Pairing of 40 active spin-½ atoms in shells of an isotropic three-dimensional trap: quasi-spin bounds

The model keeps six levels at ε = 0, 1, 2, 3, 4, 5 (in model units), with room for Ω = 1, 3, 6, 10, 15, 21 time-reversed pairs. All 40 spin-½ atoms are paired (seniority 0). With p_j pairs in level j, and S₊ = Σ S_j₊ creating a pair in any state,
H = 2 p₂ + 4 p₃ + 6 p₄ + 8 p₅ + 10 p₆ − G S₊S₋, G = 0.04.
Bound the lowest energy E in this sector.

Bounds are rounded outwards (lower ones down, upper ones up), and the terms that go into them to the safe side. Gaps come from the printed numbers, unless stated otherwise.

The levels are quasi-spins 1/2, 3/2, 3, 5, 15/2, 21/2, with S_j₊S_j₋ = p_j(Ω_j − p_j + 1). The Fermi sea p = (1, 3, 6, 10, 0, 0) gives E ≤ 90 − 0.04·(1·1 + 3·1 + 6·1 + 10·1) = 89.2. The total quasi-spin is ≤ 28, so its Casimir gives S₊S₋ ≤ 20·37 = 740 and E ≥ 90 − 0.04·740 = 60.4. The state φ that attains 740 fills each level to 5/14, and has energy (5/14)·420 − 29.6 ≤ 120.400.

Schur complement. The state φ draws 20 of 56 places without replacement, so its energy variance is (20·36/55)·[3528/56 − (420/56)²] ≤ 88.3637. Orthogonal to φ the quasi-spin is ≤ 27, so S₊S₋ ≤ 19·36 and H ≥ 90 − 0.04·684 = 62.64. The lower root of (120.4 − E)(62.64 − E) = 88.3637 gives E ≥ 61.148.

Two-level pieces. Write H as a sum of five pieces, each with one step of the spectrum and a share of G, so that E is at least the sum of their minima. With q pairs above level k, a piece is tridiagonal in q, for two quasi-spins that Perron–Frobenius makes maximal.
k | piece | quasi-spins | q | lowest ≥
1 | 2 q − 0.0004 S₊S₋ | 1/2, 55/2 | 19 to 20 | 37.7183
2 | 2 q − 0.0004 S₊S₋ | 2, 26 | 16 to 20 | 31.7614
3 | 2 q − 0.0036 S₊S₋ | 5, 23 | 10 to 20 | 18.6046
4 | 2 q − 0.026 S₊S₋ | 10, 18 | 0 to 20 | −2.4245
5 | 2 q − 0.0096 S₊S₋ | 35/2, 21/2 | 0 to 20 | −3.4187
Piece 1 has diagonal (37.7184, 39.712) and off-diagonal −0.0004·(√720). Shifted by −37.7183, its pivots are 0.000100, 0.84 > 0.
Piece 2 has diagonal (31.7616, 33.7528, 35.7456, 37.74, 39.736) and off-diagonal −0.0004·(√2448, √3780, √3876, √2640). Shifted by −31.7614, its pivots are 0.000200, 0.0330, 3.97, 5.98, 8.0 > 0.
Summing all five, E ≥ 82.241.

Barta. No off-diagonal element of H is positive, so E is at least the least local energy Hψ/ψ of any ψ > 0. With the amplitude Π x_j^p_j on each placement of the 20 pairs, Hψ/ψ = Σ 2ε_j p_j − G[20 + (Σ p_j/x_j)(Σ (Ω_j − p_j) x_j)]. For x = 1, 0.8706, 0.6986, 0.5202, 0.1521, 0.1063, the five lowest of the 6,672 fillings p and the highest are
(0, 0, 0, 0, 0, 20): 200 − 0.04·(20 + 188.1468·15.3932) ≥ 83.352
(1, 0, 0, 0, 15, 4): 160 − 0.04·(20 + 137.2487·13.8125) ≥ 83.370
(1, 3, 0, 0, 15, 1): 136 − 0.04·(20 + 112.4726·11.5196) ≥ 83.374
(1, 3, 6, 10, 0, 0): 90 − 0.04·(20 + 32.2579·4.5138) ≥ 83.375
(1, 3, 6, 0, 10, 0): 110 − 0.04·(20 + 78.7808·8.1948) ≥ 83.376
(0, 0, 1, 10, 0, 9): 154 − 0.04·(20 + 105.3209·10.6619) ≥ 108.283
So E ≥ 83.352.

Cauchy–Schwarz. Here the hole ordering S₊S₋ = S₋S₊ − 16 does better. With weights w = 0.006, 0.024, 0.079, 0.247, 0.377, 0.267 of sum 1, S₋S₊ ≤ Σ S_j₋S_j₊/w_j, so H ≥ Σ f_j(p_j) + 0.64 with convex f_j:
f₁ = −(0.04/0.006)(p + 1)(1 − p), increments 6.667
f₂ = 2 p − (0.04/0.024)(p + 1)(3 − p), increments 0.333, 3.667, 7.000
f₃ = 4 p − (0.04/0.079)(p + 1)(6 − p), increments 1.975, 2.987, 4.000, 5.013, 6.025, 7.038
f₄ = 6 p − (0.04/0.247)(p + 1)(10 − p), increments 4.704, 5.028, 5.352, 5.676, …, 7.619
f₅ = 8 p − (0.04/0.377)(p + 1)(15 − p), increments 6.621, 6.833, 7.045, 7.257, …, 9.592
f₆ = 10 p − (0.04/0.267)(p + 1)(21 − p), increments 7.154, 7.453, 7.753, 8.052, …, 13.146
The 20 smallest increments end at 7.038 (next: 7.045) and give p = (1, 3, 6, 8, 2, 0), so E ≥ 0 + 6 + 24 + 45.085 + 11.862 − 3.1461 + 0.64 ≥ 84.440.

The projected BCS state (S₁₊ + 0.72 S₂₊ + 0.43 S₃₊ + 0.17 S₄₊ + 0.036 S₅₊ + 0.016 S₆₊)²⁰|0⟩/20! has a squared norm of about 1.24×10⁻¹⁹, the t²⁰ coefficient of (1 + t) (1 + 0.5184 t)³ (1 + 0.1849 t)⁶ (1 + 0.0289 t)¹⁰ (1 + 0.001296 t)¹⁵ (1 + 0.000256 t)²¹. It has ⟨p⟩ ≈ 0.993, 2.96, 5.77, 7.87, 1.85, 0.557 and, from unrounded values, Σ 2ε_j⟨p_j⟩ ≤ 96.62213 and ⟨S₊S₋⟩ ≥ 223.68564, so E ≤ 96.62213 − 0.04·223.68564 ≤ 87.6748. Barta's least and greatest local energies Hψ/ψ for a converged ψ > 0 (6,672 components, 0.2 s) give 87.6038 ≤ E ≤ 87.6039, with ⟨p⟩ ≈ 0.993, 2.96, 5.77, 7.99, 1.73, 0.557. That upper bound is a gain of 1.5961 on the sea, of which this projected state misses 4.4%.

The column G = 0.04 gives the gap from each lower bound above to 87.6039, as a share of that gain. The other two use their own gains, and retuned, unrounded bounds.
method | G = 0.01 | G = 0.04 | G = 0.16 | time
Casimir | 31484% | 1704% | 76% | <1 ms
Schur | 35394% | 1658% | 65% | <1 ms
two-level pieces | 126% | 336% | 9.5% | 0.3 s
Barta | 1374% | 266% | 5.9% | 90 ms
Cauchy–Schwarz | 1737% | 198% | 30% | 0.2 s